A particle in a polyiamond of 42 triangles

·· ·· ·· ▼A ▲B ▼C ▲D ▼E ▲F ·· ··
·· ▲G ▼H ▲I ▼J ▲K ▼L ▲M ▼N ▲O ··
▲P ▼Q ▲R ▼S ▲T ▼U ▲V ▼W ▲X ▼Y ▲Z
·· ▲a ▼b ▲c ▼d ▲e ▼f ▲g ▼h ▲i ··
·· ▼j ▲k ▼l ▲m ▼n ▲o ▼p ·· ·· ··

These equilateral triangles of side 1 are joined along their common edges. Bound the lowest eigenvalue λ₁ of the continuum −∇² with hard walls. Then enclose the next levels.

Bounds are rounded outwards (lower ones down, upper ones up), and the tabulated levels μ are rounded down. Gaps and ratios come from the printed bounds.

The area is 21√3/2, so Faber–Krahn gives λ₁ ≥ 0.9990. Along the three lattice directions, chord lengths ℓ are at most (6, 5, 5) in U and V; (5, 5, 5) in J, K and f; (6, 5, 4) in R, S, T and W. Each chord costs at least π²/ℓ², |∇ψ|² is 2/3 of the three squared derivatives' sum, and no triangle, listed or not, has a smaller Σ1/ℓ² than the first, so λ₁ ≥ (2π²/3)(1/36 + 1/25 + 1/25) ≥ 0.7091.

Crouzeix–Raviart functions are linear on each triangle and match only at edge midpoints. Their lowest level μ obeys μu = 16u − 4s, where s sums u over the other edges of an edge's two triangles. By Collatz–Wielandt, the largest s/u for any positive u on the 53 inner edges bounds μ from below:

edge | u | s | s/u ≤
AB | 19 | 24 + 44 = 68 | 3.579
BC | 24 | 19 + 44 + 26 = 89 | 3.709
BJ | 44 | 19 + 24 + 55 + 67 = 165 | 3.750
CD | 26 | 24 + 23 + 48 = 95 | 3.654
DE | 23 | 26 + 48 + 12 = 86 | 3.740
DL | 48 | 26 + 23 + 69 + 61 = 179 | 3.730
EF | 12 | 23 + 22 = 45 | 3.750
FN | 22 | 12 + 46 + 24 = 82 | 3.728
GH | 15 | 18 + 35 = 53 | 3.534
GQ | 18 | 15 + 15 + 37 = 67 | 3.723
HI | 35 | 15 + 55 + 60 = 130 | 3.715
IJ | 55 | 44 + 35 + 60 + 67 = 206 | 3.746
IS | 60 | 35 + 55 + 59 + 76 = 225 | 3.750
JK | 67 | 44 + 55 + 69 + 82 = 250 | 3.732
KL | 69 | 48 + 67 + 82 + 61 = 258 | 3.740
KU | 82 | 67 + 69 + 86 + 86 = 308 | 3.757
LM | 61 | 48 + 69 + 46 + 65 = 228 | 3.738
MN | 46 | 22 + 61 + 65 + 24 = 172 | 3.740
MW | 65 | 61 + 46 + 77 + 60 = 244 | 3.754
NO | 24 | 22 + 46 + 21 = 89 | 3.709
OY | 21 | 24 + 38 + 16 = 78 | 3.715
PQ | 15 | 18 + 37 = 55 | 3.667
QR | 37 | 18 + 15 + 59 + 46 = 138 | 3.730
RS | 59 | 60 + 37 + 46 + 76 = 219 | 3.712
Rb | 46 | 37 + 59 + 28 + 48 = 172 | 3.740
ST | 76 | 60 + 59 + 86 + 79 = 284 | 3.737
TU | 86 | 82 + 76 + 79 + 86 = 323 | 3.756
Td | 79 | 76 + 86 + 64 + 70 = 296 | 3.747
UV | 86 | 82 + 86 + 77 + 78 = 323 | 3.756
VW | 77 | 65 + 86 + 78 + 60 = 289 | 3.754
Vf | 78 | 86 + 77 + 69 + 59 = 291 | 3.731
WX | 60 | 65 + 77 + 38 + 44 = 224 | 3.734
XY | 38 | 21 + 60 + 44 + 16 = 141 | 3.711
Xh | 44 | 60 + 38 + 42 + 23 = 163 | 3.705
YZ | 16 | 21 + 38 = 59 | 3.688
ab | 28 | 46 + 10 + 48 = 104 | 3.715
aj | 10 | 28 + 8 = 36 | 3.600
bc | 48 | 46 + 28 + 64 + 42 = 180 | 3.750
cd | 64 | 79 + 48 + 42 + 70 = 239 | 3.735
cl | 42 | 48 + 64 + 20 + 24 = 156 | 3.715
de | 70 | 79 + 64 + 69 + 51 = 263 | 3.758
ef | 69 | 78 + 70 + 51 + 59 = 258 | 3.740
en | 51 | 70 + 69 + 27 + 25 = 191 | 3.746
fg | 59 | 78 + 69 + 42 + 31 = 220 | 3.729
gh | 42 | 44 + 59 + 31 + 23 = 157 | 3.739
gp | 31 | 59 + 42 + 15 = 116 | 3.742
hi | 23 | 44 + 42 = 86 | 3.740
jk | 8 | 10 + 20 = 30 | 3.750
kl | 20 | 42 + 8 + 24 = 74 | 3.700
lm | 24 | 42 + 20 + 27 = 89 | 3.709
mn | 27 | 51 + 24 + 25 = 100 | 3.704
no | 25 | 51 + 27 + 15 = 93 | 3.720
op | 15 | 31 + 25 = 56 | 3.734

So μ ≥ 16 − 4×263/70 = 34/35, from de. Liu's bound 1/λ₁ ≤ 1/μ + (0.1893h)² allows for what such functions miss on triangles of side h. With h = 1 it gives λ₁ ≥ 0.9387. From above, take a continuous piecewise linear ψ with these values on the lattice with h = 1/2, where dots lie on the wall:

             ·   ·   ·   ·   ·   ·   ·
               ·   2   4   5   5   3   ·
         ·   ·   ·   7  10  10   8   5   ·
       ·   3   6  10  13  15  13  10   5   ·
     ·   3   7  12  16  18  17  14   9   4   ·
   ·   2   6  11  16  19  19  17  12   6   2   ·
 ·   ·   ·   8  14  17  19  17  13   7   ·   ·   ·
       ·   5  10  14  16  15  12   7   3   ·
     ·   2   6   9  11  11  10   6   ·   ·   ·
       ·   2   4   5   6   6   4   ·
         ·   ·   ·   ·   ·   ·   ·

With Σψ² = 7279 and Σψψ′ = 20227 over neighbouring pairs, λ₁ ≤ 32(21837 − 20227)/(21837 + 20227) ≤ 1.225. On finer meshes, the same two methods give:

h | edges | μ | lower | upper | gap/upper | time
1/2 | 232 | 1.109 | 1.098 | 1.215 | 9.6% | 10 ms
1/4 | 968 | 1.135 | 1.132 | 1.177 | 3.8% | 20 ms
1/8 | 3952 | 1.146 | 1.145 | 1.163 | 1.5% | 60 ms
1/16 | 15968 | 1.1509 | 1.1507 | 1.1575 | 0.59% | 1.4 s (also bounding λ₂ to λ₉)

The finest mesh also proves λ₂ ≥ ρ = 2.58. For a normalized trial state u of energy Λ < ρ and a field σ with div σ = −Λu, let η² = ∫|σ − ∇u|². Lehmann–Goerisch gives 1/λ₁ ≤ 1/Λ + ρη²/(Λ²(ρ − Λ)).

degree | triangles | η² | lower | upper Λ | gap/upper | time
2 | 168 | 0.0126 | 1.140 | 1.163 | 2.0% | 10 ms
4 | 168 | 0.0033 | 1.1502 | 1.1562 | 0.52% | 20 ms
2 | 264, graded | 0.0017 | 1.1525 | 1.1556 | 0.27% | 20 ms
4 | 360, graded | 1.5×10⁻⁵ | 1.154075 | 1.154103 | 0.0024% | 60 ms

With λ₆ ≥ 6.33 and five trial states of degree 4, the matrix form of the same bound gives:

level | Liu, h = 1/16 | lower | upper | upper over λ₁'s
2 | 2.584 | 2.59003 | 2.59012 | 2.24
3 | 3.194 | 3.20555 | 3.20575 | 2.78
4 | 4.674 | 4.68311 | 4.68330 | 4.06
5 | 4.991 | 5.00729 | 5.00790 | 4.34